Ground state of a quantum graph with one independent loop and three Dirichlet ends

The wires are AB, BE, DH, EF, FH, AO, DO, HO of length 1; AD, BC, EG, FI of length 3. On each, the Hamiltonian is −d²/dx². At an end marked O, ψ = 0. At the vertices A to I, ψ is continuous and its outgoing slopes add up to zero. Bound the lowest level λ₁.

Bounds are rounded outwards (lower ones down, upper ones up), and the tabulated energies are rounded up. Gaps come from the printed bounds.

The total length is 20, and cutting BC, EG or FI would isolate a part from O, so rearrangement onto an interval with one free end gives λ₁ ≥ π²/1600 ≥ 0.00616.

The torsion function w solves −w″ = 1. Its vertex values, named after the vertices, obey Σ(own − neighbour's)/ℓ = Σℓ/2, summed over a vertex's wires, of lengths ℓ:

14A − 6B − 2D = 15
−6A + 14B − 2C − 6E = 15
−2B + 2C = 9
−2A + 14D − 6H = 15
−6B + 14E − 6F − 2G = 15
−6E + 14F − 6H − 2I = 15
−2E + 2G = 9
−2D − 2F + 6H = 3
−2F + 2I = 9

So (A, B, C, D, E, F, G, H, I) = (546, 970, 1303, 357, 1098, 930, 1431, 466, 1263)/74.

wire | ℓ | w, with x from the first end | maximum | ∫w | ∫w²
AB | 1 | 273/37 + 461x/74 − x²/2 | 485/37 at B | 10.33 | 109.4
AD | 3 | 273/37 + 24x/37 − x²/2 | 7.589 at x = 24/37 | 20.55 | 142.8
BC | 3 | 485/37 + 3x − x²/2 | 17.61 at C | 1788/37 | 783.8
BE | 1 | 485/37 + 165x/74 − x²/2 | 549/37 at E | 14.06 | 197.8
DH | 1 | 357/74 + 73x/37 − x²/2 | 233/37 at H | 5.64 | 32.0
EF | 1 | 549/37 − 131x/74 − x²/2 | 549/37 at E | 13.79 | 190.5
EG | 3 | 549/37 + 3x − x²/2 | 19.338 at G | 1980/37 | 960.0
FH | 1 | 465/37 − 427x/74 − x²/2 | 465/37 at F | 9.52 | 93.8
FI | 3 | 465/37 + 3x − x²/2 | 17.07 at I | 1728/37 | 732.4
AO | 1 | 273/37 − 509x/74 − x²/2 | 273/37 at A | 3.77 | 18.8
DO | 1 | 357/74 − 160x/37 − x²/2 | 4.824 at D | 2.50 | 8.2
HO | 1 | 233/37 − 429x/74 − x²/2 | 233/37 at H | 3.23 | 13.8

For a positive function, the least value of −w″/w is a lower bound (Barta), so λ₁ ≥ 1/max w ≥ 0.05171. As a trial state, w gives λ₁ ≤ ∫w/∫w² ≈ 231.9/3283, at most 0.07064.

A bound on λ₂ comes from the trace of the Green function. Between vertices it is the inverse R of the conductance matrix, and 74R has the lower triangle

A: 51
B: 41 91
C: 41 91 313
D: 12 14 14 42
E: 31 67 67 16 103
F: 21 43 43 18 65 87
G: 31 67 67 16 103 65 325
H: 11 19 19 20 27 35 27 43
I: 21 43 43 18 65 87 65 35 309

Setting ψ = 0 at all vertices lowers no level, and reduces Σ1/λₙ by T = Σℓ(Rᵤᵤ + Rᵤᵥ + Rᵥᵥ)/3 = (183 + 315 + 1485 + 261 + 105 + 255 + 1593 + 165 + 1449 + 51 + 42 + 43)/222 = 5947/222. It leaves the lowest levels π²/9 and π²/9. So 1/λ₁ ≤ T + 9/π², or λ₁ ≥ 0.03610, and 1/λ₂ ≤ T + 18/π² − 1/0.07064, or λ₂ ≥ 0.0691. That fails to clear 0.07064.

Grounding one more vertex (ψ = 0 there) gives a lowest level of at most λ₂. The new torsion function peaks at 505/34 for A, 10.87 for B, 15.57 for C, 35/2 for D, 7.956 for E, 11.40 for F, 13.62 for G, 15.38 for H and 15.75 for I. With E grounded it has A = 300/103, B = 356/103, C = 1639/206, D = 519/206, F = 330/103, G = 9/2, H = 248/103, I = 1587/206 and peaks at C, so Barta gives λ₂ ≥ 0.125.

With more digits, the energy of w is 231.923/3283.27 ≈ 0.070638, and its variance is 20/3283.27 − 0.070638² ≈ 0.0011018. Temple's bound is 0.070638 − 0.0011018/(0.125 − 0.070638), so λ₁ ≥ 0.05037, no better than Barta's 0.05171. Each further step solves −v″ = w and replaces w by v. The table gives its energy and variance, and Temple's bound both with λ₂ ≥ 0.125 and with λ₂ ≥ 0.181, which an exact count of levels proves.

step | upper | variance | lower, with 0.125 | with 0.181 | smaller gap/upper | time so far
1 | 0.07064 | 0.0011018 | 0.05037 | 0.06065 | 14% | <1 ms
2 | 0.068835 | 1.63×10⁻⁵ | 0.06854 | 0.06868 | 0.23% | 2 ms
3 | 0.0687868 | 5.2×10⁻⁷ | 0.0687775 | 0.0687821 | 0.0068% | 4 ms
4 | 0.068784696 | 2.734×10⁻⁸ | 0.06878420 | 0.06878445 | 0.00036% | 5 ms